Anticommuting sets for ten Majorana fermions with nine couplings

The γᵢ are Hermitian, with γᵢγⱼ + γⱼγᵢ = 2δᵢⱼ, and act on 32 states, of both fermion parities. A string is a Hermitian product such as iγ₁γ₂, and squares to 1. Enclose the lowest eigenvalue E₀ of
  (a) H = −iγ₂γ₈ + iγ₄γ₇ + 2iγ₆γ₉ + γ₁γ₅γ₆γ₉ − 2γ₂γ₅γ₈γ₁₀ − γ₃γ₄γ₆γ₈ + 2γ₃γ₄γ₆γ₁₀ − γ₃γ₅γ₉γ₁₀ − γ₄γ₇γ₈γ₁₀
  (b) H = 2iγ₂γ₈ − 3iγ₄γ₇ + 2iγ₆γ₉ + 2γ₁γ₅γ₆γ₉ + γ₂γ₅γ₈γ₁₀ − γ₃γ₄γ₆γ₈ − 2γ₃γ₄γ₆γ₁₀ − 4γ₃γ₅γ₉γ₁₀ − γ₄γ₇γ₈γ₁₀

Bounds are rounded outwards (lower ones down, upper ones up). Percentages come from the rounded numbers as printed.

(a) Giving each term its own lowest eigenvalue, E₀ ≥ −12. These terms anticommute:
  iγ₂γ₈ with γ₃γ₄γ₆γ₈, γ₄γ₇γ₈γ₁₀
  iγ₄γ₇ with γ₃γ₄γ₆γ₈, γ₃γ₄γ₆γ₁₀
  iγ₆γ₉ with γ₃γ₄γ₆γ₈, γ₃γ₄γ₆γ₁₀, γ₃γ₅γ₉γ₁₀
  γ₁γ₅γ₆γ₉ with γ₂γ₅γ₈γ₁₀, γ₃γ₄γ₆γ₈, γ₃γ₄γ₆γ₁₀
  γ₂γ₅γ₈γ₁₀ with γ₃γ₄γ₆γ₈, γ₃γ₄γ₆γ₁₀
  γ₃γ₄γ₆γ₈ with γ₃γ₄γ₆γ₁₀, γ₃γ₅γ₉γ₁₀
  γ₃γ₅γ₉γ₁₀ with γ₄γ₇γ₈γ₁₀
A sum Σ aP of mutually anticommuting strings squares to Σ a², so it is at least −√(Σ a²). Splitting the terms into such groups,
  −iγ₂γ₈ − γ₄γ₇γ₈γ₁₀ ≥ −√(1 + 1) = −√2
  −γ₃γ₄γ₆γ₈ + γ₁γ₅γ₆γ₉ + 2γ₃γ₄γ₆γ₁₀ − 2γ₂γ₅γ₈γ₁₀ ≥ −√(1 + 1 + 4 + 4) = −√10
  2iγ₆γ₉ − γ₃γ₅γ₉γ₁₀ ≥ −√(4 + 1) = −√5
  iγ₄γ₇ ≥ −1
and E₀ ≥ −1 − √2 − √5 − √10 ≥ −7.8126.

Putting a = ⟨P⟩ gives Σ⟨P⟩² ≤ 1 on any such set. These inequalities can be added with weights, even where the sets overlap. The weighted sets
  4 × {iγ₄γ₇, γ₃γ₄γ₆γ₈, γ₃γ₄γ₆γ₁₀}
  1 × {iγ₆γ₉, γ₃γ₄γ₆γ₈, γ₃γ₄γ₆γ₁₀}
  9 × {γ₁γ₅γ₆γ₉, γ₂γ₅γ₈γ₁₀, γ₃γ₄γ₆γ₈, γ₃γ₄γ₆γ₁₀}
  5 × {iγ₂γ₈, γ₄γ₇γ₈γ₁₀}
  7 × {iγ₆γ₉, γ₃γ₄γ₆γ₈, γ₃γ₅γ₉γ₁₀}
add up to 5⟨iγ₂γ₈⟩² + 4⟨iγ₄γ₇⟩² + 8⟨iγ₆γ₉⟩² + 9⟨γ₁γ₅γ₆γ₉⟩² + 9⟨γ₂γ₅γ₈γ₁₀⟩² + 21⟨γ₃γ₄γ₆γ₈⟩² + 14⟨γ₃γ₄γ₆γ₁₀⟩² + 7⟨γ₃γ₅γ₉γ₁₀⟩² + 5⟨γ₄γ₇γ₈γ₁₀⟩² ≤ 26. By Cauchy–Schwarz, with each squared coupling divided by its coefficient in that sum,
  ⟨H⟩² ≤ 26·(1/5 + 1/4 + 4/8 + 1/9 + 4/9 + 1/21 + 4/14 + 1/7 + 1/5) = 35737/630,
so E₀ ≥ −7.5317.

For an upper bound, start from the uniform mixture with iγ₄γ₇ = iγ₆γ₉ = −1, iγ₂γ₈ = iγ₅γ₁₀ = 1. With c = cos θ and s = sin θ, U = exp(iθG/2) has U†PU = cP + i·sPG if P anticommutes with G. Apply U in turn for
  G = γ₂γ₄γ₇γ₁₀, c₁ = 21/29, s₁ = −20/29
  G = γ₃γ₆γ₇γ₁₀, c₂ = 12/13, s₂ = −5/13
  G = iγ₁γ₂γ₆γ₈γ₉γ₁₀, c₃ = 15/17, s₃ = 8/17
  G = γ₃γ₅γ₆γ₁₀, c₄ = 24/25, s₄ = 7/25
Only products of the fixed strings have nonzero means in the starting state, so ⟨iγ₂γ₈⟩ = c₁ = 21/29, ⟨iγ₄γ₇⟩ = −c₂ = −12/13, ⟨iγ₆γ₉⟩ = −c₂c₄ = −288/325, ⟨γ₁γ₅γ₆γ₉⟩ = −c₂s₃ = −96/221, ⟨γ₂γ₅γ₈γ₁₀⟩ = c₂c₃ = 180/221, ⟨γ₃γ₄γ₆γ₈⟩ = 0, ⟨γ₃γ₄γ₆γ₁₀⟩ = s₂c₄ = −24/65, ⟨γ₃γ₅γ₉γ₁₀⟩ = c₂s₄ = 84/325, ⟨γ₄γ₇γ₈γ₁₀⟩ = −s₁c₄ = 96/145. This gives ⟨H⟩ = −21/29 − 12/13 + 2·(−288/325) − 96/221 − 2·(180/221) + 2·(−24/65) − 84/325 − 96/145 ≤ −7.1418.

Hence −7.5317 ≤ E₀ ≤ −7.1418, a gap of 5.5% of the trial energy's depth below the spectrum's mean (at 0). Numerically (uncertified) E₀ ≈ −7.3088, so the lower bound has 57% of the slack.

(b) Term by term, E₀ ≥ −18. Grouping the terms,
  −3iγ₄γ₇ − 2γ₃γ₄γ₆γ₁₀ ≥ −√(9 + 4) = −√13
  2iγ₂γ₈ − γ₄γ₇γ₈γ₁₀ ≥ −√(4 + 1) = −√5
  −γ₃γ₄γ₆γ₈ + 2iγ₆γ₉ − 4γ₃γ₅γ₉γ₁₀ ≥ −√(1 + 4 + 16) = −√21
  2γ₁γ₅γ₆γ₉ + γ₂γ₅γ₈γ₁₀ ≥ −√(4 + 1) = −√5
and E₀ ≥ −2√5 − √13 − √21 ≥ −12.6603.

The weighted sets
  3 × {iγ₄γ₇, γ₃γ₄γ₆γ₈, γ₃γ₄γ₆γ₁₀}
  2 × {γ₁γ₅γ₆γ₉, γ₂γ₅γ₈γ₁₀, γ₃γ₄γ₆γ₈, γ₃γ₄γ₆γ₁₀}
  2 × {iγ₂γ₈, γ₄γ₇γ₈γ₁₀}
  4 × {iγ₆γ₉, γ₃γ₄γ₆γ₈, γ₃γ₅γ₉γ₁₀}
add up to 2⟨iγ₂γ₈⟩² + 3⟨iγ₄γ₇⟩² + 4⟨iγ₆γ₉⟩² + 2⟨γ₁γ₅γ₆γ₉⟩² + 2⟨γ₂γ₅γ₈γ₁₀⟩² + 9⟨γ₃γ₄γ₆γ₈⟩² + 5⟨γ₃γ₄γ₆γ₁₀⟩² + 4⟨γ₃γ₅γ₉γ₁₀⟩² + 2⟨γ₄γ₇γ₈γ₁₀⟩² ≤ 11. By Cauchy–Schwarz,
  ⟨H⟩² ≤ 11·(4/2 + 9/3 + 4/4 + 4/2 + 1/2 + 1/9 + 4/5 + 16/4 + 1/2) = 6886/45,
so E₀ ≥ −12.3703.

For an upper bound, start from the uniform mixture with iγ₄γ₇ = γ₃γ₅γ₉γ₁₀ = 1, iγ₂γ₈ = γ₁γ₅γ₆γ₉ = −1. Apply U in turn for
  G = γ₃γ₅γ₆γ₁₀, c₁ = 15/17, s₁ = −8/17
  G = γ₃γ₆γ₇γ₁₀, c₂ = 24/25, s₂ = −7/25
  G = iγ₁γ₂γ₆γ₈γ₉γ₁₀, c₃ = 15/17, s₃ = 8/17
Then ⟨iγ₂γ₈⟩ = −1, ⟨iγ₄γ₇⟩ = c₂ = 24/25, ⟨iγ₆γ₉⟩ = s₁c₂ = −192/425, ⟨γ₁γ₅γ₆γ₉⟩ = −c₂c₃ = −72/85, ⟨γ₂γ₅γ₈γ₁₀⟩ = −c₂s₃ = −192/425, ⟨γ₃γ₄γ₆γ₈⟩ = ⟨γ₄γ₇γ₈γ₁₀⟩ = 0, ⟨γ₃γ₄γ₆γ₁₀⟩ = −s₂ = 7/25, ⟨γ₃γ₅γ₉γ₁₀⟩ = c₁ = 15/17. This gives ⟨H⟩ = 2·(−1) − 3·(24/25) + 2·(−192/425) + 2·(−72/85) − 192/425 − 2·(7/25) − 4·(15/17) = −5108/425 ≤ −12.0188.

Hence −12.3703 ≤ E₀ ≤ −12.0188, a gap of 2.9% of the trial energy's depth below the spectrum's mean (at 0). Numerically E₀ ≈ −12.1953, so the upper bound has 50% of the slack.